Sharing the kinetic energy among the terms of the potential −0.25/r^(3/2) + 0.5r + r³ in two dimensions

In the continuum in two dimensions, H = −∇² + V(r) (ħ = 1, mass ½), with V(r) = −0.25/r^(3/2) + 0.5r + r³. Bound the lowest level E for |m| = 1, |m| = 2 and |m| = 4 by splitting H into three one-term problems. Errors, in brackets, are relative to the kinetic energy.

Bounds are rounded outwards (lower ones down, upper ones up), and the scaled levels ε are rounded down. Errors come from the printed numbers.

Give each term a share x of T = −∇². The lowest level of a sum is at least the sum of the lowest levels, which by scaling are 0.00390625ε/x³ for −0.25/r^(3/2), 0.5^(2/3) x^(1/3) ε for 0.5r and x^(3/5) ε for r³. Each ε is the level for coefficients of unit size. It depends on λ, where the centrifugal term is (λ² − ¼)/r². Validated node counts bound ε from below. The best shares make ⟨T⟩ equal in the pieces' own ground states. Next, λ²/r² can have its own shares y, so that a piece's kinetic part is proportional to x(−d²/dr² − 1/(4r²)) + yλ²/r², and its own λ is λ√(y/x). The best y make the pieces agree on ⟨1/r²⟩ too. Moments are uncertified, as is a piece's slack, which is its energy in the true state minus its lowest level. Errors are measured from the middle of the true level's interval.

For |m| = 1, λ = 1, and the true level has 5.03694 < E < 5.03695, ⟨T⟩ ≈ 3.09 and ⟨1/r²⟩ ≈ 1.54. With ε = −0.0178006, 2.87209 and 4.78991, equal shares give −0.002 + 1.255 + 2.478, or E ≥ 3.73 (42%), and ⟨T⟩ ≈ 0.0169, 1.25 and 4.46. Shares 0.0905, 0.0856 and 0.8239 give −0.0938 + 0.7974 + 4.2643, or E ≥ 4.967 (2.3%), with ⟨T⟩ ≈ 3.11, 3.11 and 3.11, and ⟨1/r²⟩ ≈ 2.33, 1.65 and 1.48. With both kinds of share:
term | x | y | own λ | ε | level | ⟨1/r²⟩ | share of slack
−0.25/r^(3/2) | 0.016 | 0.138 | 2.9368 | −0.0000836527 | −0.07978 | 1.55 | 65%
0.5r | 0.075 | 0.0977 | 1.1413 | 3.01428 | 0.80079 | 1.54 | 27%
r³ | 0.909 | 0.7643 | 0.91696 | 4.56284 | 4.30897 | 1.54 | 8%
This sums to E ≥ 5.0299 (0.23%), so y removes 90% of the error. The radial function r exp(−½(r/b)²) has ⟨H⟩ ≈ 2/b² − 0.226601/b^(3/2) + 0.66467b + 3.32335b³. At b = 0.804 that is 3.09398 − 0.31432 + 0.53439 + 1.72721, so E ≤ 5.0413 (0.14%). The radial function r exp(−½(r/b)^2.1) has ⟨H⟩ ≈ 2.19135/b² − 0.238932/b^(3/2) + 0.636768b + 2.88368b³. At b = 0.843 that is 3.08359 − 0.30870 + 0.53680 + 1.72755, so E ≤ 5.0393 (0.076%).

For |m| = 2, λ = 2, and the true level has 8.12025 < E < 8.12026, ⟨T⟩ ≈ 4.79 and ⟨1/r²⟩ ≈ 0.781. With ε = −0.000628446, 3.8175 and 7.64711, equal shares give −0.00007 + 1.667 + 3.956, or E ≥ 5.62 (52%), and ⟨T⟩ ≈ 0.000597, 1.67 and 7.12. Shares 0.0352, 0.0684 and 0.8964 give −0.0563 + 0.9835 + 7.1614, or E ≥ 8.088 (0.67%), with ⟨T⟩ ≈ 4.80, 4.79 and 4.79, and ⟨1/r²⟩ ≈ 1.02, 0.833 and 0.773. With both kinds of share:
term | x | y | own λ | ε | level | ⟨1/r²⟩
−0.25/r^(3/2) | 0.0049 | 0.0452 | 6.0744 | −0.00000149781 | −0.04973 | 0.780
0.5r | 0.053 | 0.0774 | 2.4169 | 4.17816 | 0.98868 | 0.782
r³ | 0.9421 | 0.8774 | 1.9301 | 7.44074 | 7.17917 | 0.782
This sums to E ≥ 8.1181 (0.045%), so y removes 93% of the error. The radial function r² exp(−½(r/b)^2.2) has ⟨H⟩ ≈ 3.676833/b² − 0.161519/b^(3/2) + 0.753852b + 4.26481b³. At b = 0.877 that is 4.78052 − 0.19666 + 0.66113 + 2.87673, so E ≤ 8.1218 (0.032%).

For |m| = 4, λ = 4, and the true level has 14.604670 < E < 14.604671, ⟨T⟩ ≈ 8.54 and ⟨1/r²⟩ ≈ 0.420. With ε = −0.0000155487, 5.42902 and 13.8888, equal shares give −2×10⁻⁶ + 2.371 + 7.184, or E ≥ 9.55 (59%), and ⟨T⟩ ≈ 0.0000148, 2.37 and 12.9. Shares 0.0121, 0.0487 and 0.9392 give −0.0343 + 1.2489 + 13.3758, or E ≥ 14.590 (0.17%), with ⟨T⟩ ≈ 8.50, 8.55 and 8.55, and ⟨1/r²⟩ ≈ 0.489, 0.439 and 0.418. With both kinds of share:
term | x | y | own λ | ε | level | ⟨1/r²⟩
−0.25/r^(3/2) | 0.0015 | 0.0138 | 12.133 | −0.0000000278455 | −0.032229 | 0.426
0.5r | 0.034 | 0.053 | 4.9941 | 6.14456 | 1.253999 | 0.420
r³ | 0.9645 | 0.9332 | 3.9346 | 13.6755 | 13.382109 | 0.420
This sums to E ≥ 14.60387 (0.0094%), so y removes 95% of the error. The radial function r⁴ exp(−½(r/b)^2.2) has ⟨H⟩ ≈ 6.377924/b² − 0.1022562/b^(3/2) + 0.968297b + 8.29805b³. At b = 0.864 that is 8.543815 − 0.127327 + 0.836609 + 5.352014, so E ≤ 14.60512 (0.0053%).